Local energies for the three-state quantum Potts model on a square pyramid

The bonds ⟨ij⟩ are 1–2, 1–4, 1–5, 2–3, 2–5, 3–4, 3–5, 4–5. Each site has one of three colours. A bond with equal colours has energy J, and each change of one site's colour has amplitude −h. Enclose the lowest eigenvalue E₀ for
  J = 3 on 1–2, 1–4, 2–3, 3–4 and −4 elsewhere; h = 3 on site 5 and 1 elsewhere

Bounds are rounded outwards (lower ones down, upper ones up). Percentages come from the rounded numbers as printed.

No off-diagonal element is positive, so by Perron–Frobenius some ground state is nonnegative and has every symmetry. Up to the site permutations (1 2 3 4) and (1 3), and renaming the colours, the amplitudes (with their weights) are ψ₁ on AAAAA (3), ψ₂ on AAAAB (6), ψ₃ on AAABA (24), ψ₄ on AAABB (24), ψ₅ on AAABC (24), ψ₆ on AABBA (24), ψ₇ on AABBC (12), ψ₈ on AABCA (24), ψ₉ on AABCB (48), ψ₁₀ on ABABA (12), ψ₁₁ on ABABC (6), ψ₁₂ on ABACA (12), ψ₁₃ on ABACB (24). The weight w counts the configurations that share an amplitude. H is symmetric for the squared norm Σ wψ², and ⟨H⟩ = Σ wψ(Hψ)/Σ wψ². On the amplitudes, H acts as
  (Hψ)₁ = −4ψ₁ − 6ψ₂ − 8ψ₃
  (Hψ)₂ = −3ψ₁ + 9ψ₂ − 4ψ₄ − 4ψ₅
  (Hψ)₃ = −ψ₁ − 7ψ₃ − 3ψ₄ − 3ψ₅ − 2ψ₆ − 2ψ₈ − ψ₁₀ − ψ₁₂
  (Hψ)₄ = −ψ₂ − 3ψ₃ + 2ψ₄ − 4ψ₅ − 2ψ₆ − 2ψ₉ − ψ₁₀ − ψ₁₃
  (Hψ)₅ = −ψ₂ − 3ψ₃ − 4ψ₄ + 6ψ₅ − 2ψ₇ − 2ψ₉ − ψ₁₁ − ψ₁₃
  (Hψ)₆ = −2ψ₃ − 2ψ₄ − 5ψ₆ − 3ψ₇ − 2ψ₈ − 2ψ₉
  (Hψ)₇ = −4ψ₅ − 6ψ₆ + 6ψ₇ − 4ψ₉
  (Hψ)₈ = −2ψ₃ − 2ψ₆ − 5ψ₈ − 8ψ₉ − 2ψ₁₃
  (Hψ)₉ = −ψ₄ − ψ₅ − ψ₆ − ψ₇ − 4ψ₈ − 5ψ₉ − ψ₁₂ − ψ₁₃
  (Hψ)₁₀ = −2ψ₃ − 2ψ₄ − 11ψ₁₀ − 3ψ₁₁ − 2ψ₁₂ − 2ψ₁₃
  (Hψ)₁₁ = −4ψ₅ − 6ψ₁₀ − 4ψ₁₃
  (Hψ)₁₂ = −2ψ₃ − 4ψ₉ − 2ψ₁₀ − 8ψ₁₂ − 6ψ₁₃
  (Hψ)₁₃ = −ψ₄ − ψ₅ − 2ψ₈ − 2ψ₉ − ψ₁₀ − ψ₁₁ − 3ψ₁₂ − 7ψ₁₃
The row sums are −18, −2, −20, −12, −8, −16, −8, −19, −15, −22, −14, −22, −18, so E₀ ≥ −22 (Gershgorin).

For any positive ψ, the lowest level is a weighted average of the entry-by-entry ratios Hψ/ψ, as the overlap of ψ with that nonnegative ground state shows. So the least ratio is a lower bound (Barta), while ⟨H⟩ is an upper bound. ψ = (3, 1, 3, 2, 2, 2, 2, 3, 2, 5, 3, 4, 3) gives Hψ = (−42, −16, −55, −30, −20, −36, −16, −47, −37, −88, −50, −74, −55), with ratios of about −14, −16, −18.33, −15, −10, −18, −8, −15.67, −18.5, −17.6, −16.67, −18.5, −18.33. The least gives E₀ ≥ −37/2 = −18.5, and ⟨H⟩ = (−378 − 96 − 3960 − 1440 − 960 − 1728 − 384 − 3384 − 3552 − 5280 − 900 − 3552 − 3960)/(27 + 6 + 216 + 96 + 96 + 96 + 48 + 216 + 192 + 300 + 54 + 192 + 216) = −3286/195 ≤ −16.8512.

ψ = (7, 3, 9, 5, 4, 6, 4, 8, 6, 16, 9, 14, 10) gives Hψ = (−118, −30, −155, −86, −65, −98, −52, −138, −105, −279, −152, −246, −174), with ratios of about −16.86, −10, −17.22, −17.2, −16.25, −16.33, −13, −17.25, −17.5, −17.44, −16.89, −17.57, −17.4. The least gives E₀ ≥ −123/7 ≥ −17.5715, and ⟨H⟩ = (−2478 − 540 − 33480 − 10320 − 6240 − 14112 − 2496 − 26496 − 30240 − 53568 − 8208 − 41328 − 41760)/(147 + 54 + 1944 + 600 + 384 + 864 + 192 + 1536 + 1728 + 3072 + 486 + 2352 + 2400) ≤ −17.2134.

Hence −17.5715 ≤ E₀ ≤ −17.2134, a gap of 3.9% of the trial energy's depth below the best unsymmetrized configuration (at −8). Numerically (uncertified) E₀ ≈ −17.2495, so the lower bound has 90% of the slack.